An electron in a layer with an electric field and a magnetic field: local-energy bounds

In effective atomic units, H = −½ d²/dz² + 0.1z + 0.005z² acts in the 1D continuum region 0 < z < 6, with ψ = 0 on both walls. The electric force is 0.1, towards the left wall. A magnetic field B = 0.1 lies in the plane of the walls, and the momentum along them centres its parabola at z = 0. Bound E, the lowest level, from both sides.

Bounds, including intermediate ones, are rounded outwards (lower ones down, upper ones up). Gaps and shortfalls come from the printed numbers.

Since 0.1z + 0.005z² ≥ 0, and the lowest level without it is at least 0.137, E ≥ 0.1370.

Put z = 6x and write ψ = f(x). On 0 < x < 1,
  Hf = [−25f″ + (1080x + 324x²)f]/1800.
The boundary conditions are f(0) = 0 and f(1) = 0. If f > 0 inside, E lies between the extremes of the local energy e = Hf/f (Barta). For e to stay finite, f needs f″(0) = 0 and f″(1) = 0.

For f = a₀ + a₁x + a₂x² + a₃x³ + a₄x⁴ that means a₀ = 0, a₂ = 0, a₀ + a₁ + a₂ + a₃ + a₄ = 0 and a₂ + 3a₃ + 6a₄ = 0, so f = x − 2x³ + x⁴ = x(1 − x)(1 + x − x²). Then e = (25 + 90x + 117x² − 63x³ − 27x⁴)/(150 + 150x − 150x²), which is least at x = 0 and greatest at x = 1, so 1/6 ≤ E ≤ 71/75.

Degree 5 allows:
  f = x(1 − x)(2 + 2x − 6x² + 3x³) = 2x − 8x³ + 9x⁴ − 3x⁵,
  f′ = 2 − 24x² + 36x³ − 15x⁴,
  f″ = −48x + 108x² − 60x³,
  1800·Hf = 1200x − 540x² + 2148x³ − 8640x⁴ + 7128x⁵ − 324x⁶ − 972x⁷,
  e = (100 + 55x + 234x² − 486x³ + 108x⁴ + 81x⁵)/(300 + 300x − 900x² + 450x³).
Expand both polynomials in x^j(1 − x)^(5 − j):
j | numerator | denominator | ratio
0 | 100 | 300 | 0.333
1 | 555 | 1800 | 0.308
2 | 1454 | 3300 | 0.441
3 | 1546 | 2550 | 0.606
4 | 558 | 900 | 0.620
5 | 92 | 150 | 0.613
The denominators are positive, so f has no other zero and e is a weighted mean of the ratios. Rows 1 and 4 prove 0.308 ≤ E ≤ 0.620.

Degree 9 does better:
  f = x(1 − x)(4 + 4x − 18x² − 2x³ + 43x⁴ − 49x⁵ + 23x⁶ − 4x⁷) = 4x − 22x³ + 16x⁴ + 45x⁵ − 92x⁶ + 72x⁷ − 27x⁸ + 4x⁹,
  f′ = 4 − 66x² + 64x³ + 225x⁴ − 552x⁵ + 504x⁶ − 216x⁷ + 36x⁸,
  f″ = −132x + 192x² + 900x³ − 2760x⁴ + 3024x⁵ − 1512x⁶ + 288x⁷,
  1800·Hf = 3300x − 480x² − 21204x³ + 45240x⁴ − 65448x⁵ + 91584x⁶ − 91980x⁷ + 47952x⁸ − 5832x⁹ − 4428x¹⁰ + 1296x¹¹,
  e = (275 + 235x − 1532x² + 2238x³ − 3216x⁴ + 4416x⁵ − 3249x⁶ + 747x⁷ + 261x⁸ − 108x⁹)/(600 + 600x − 2700x² − 300x³ + 6450x⁴ − 7350x⁵ + 3450x⁶ − 600x⁷).
Expand both polynomials in x^j(1 − x)^(9 − j):
j | numerator | denominator | ratio
0 | 275 | 600 | 0.4583
1 | 2710 | 6000 | 0.4517
2 | 10248 | 23700 | 0.4324
3 | 21194 | 48000 | 0.4415
4 | 25850 | 57150 | 0.4523
5 | 19386 | 43500 | 0.4457
6 | 9655 | 22050 | 0.4379
7 | 3214 | 7350 | 0.4373
8 | 651 | 1500 | 0.4340
9 | 67 | 150 | 0.4467
Rows 2 and 0, rounded outwards, prove 0.4324 ≤ E ≤ 0.4584. Subdivision sharpens that to 0.4386 ≤ E ≤ 0.4584, with e least near x = 0.84.

The next level is Δ ≈ 0.473 higher. Polynomials fitted to flatten e about a numerical solution's energy, checked exactly, give:
degree | lower | upper | gap/Δ | seconds
6 | 0.420 | 0.495 | 0.16 | 0.007
8 | 0.4399 | 0.4473 | 0.016 | 0.01
10 | 0.44331 | 0.44417 | 0.0018 | 0.02
12 | 0.443735 | 0.443765 | 6.3e-5 | 0.02
15 | 0.44374999 | 0.44375019 | 4.2e-7 | 0.03

At E ≈ 0.44375 the eigenfunction's series begins x − 5.33x³ + 3.6x⁴ + 9.15x⁵, and f/4 begins x − 5.5x³ + 4x⁴ + 11.3x⁵. The printed f of degree 9 has ⟨z⟩ ≈ 2.349, against 2.354 for the eigenfunction (both uncertified). Its bounds are 0.042 Δ apart, while its mean energy is only 6.7e-6 Δ above E (from unrounded values). The comparison bound falls short of the best upper bound by 0.65 Δ (potential's minimum).

Local-energy bounds on the same level with ∂ψ/∂z = −σψ at z = 6:
σ | lower | upper
0 | 0.43251 | 0.43252
0.2 | 0.43483 | 0.43484
2 | 0.44065 | 0.44066
∞ (ψ = 0) | 0.44375 | 0.44376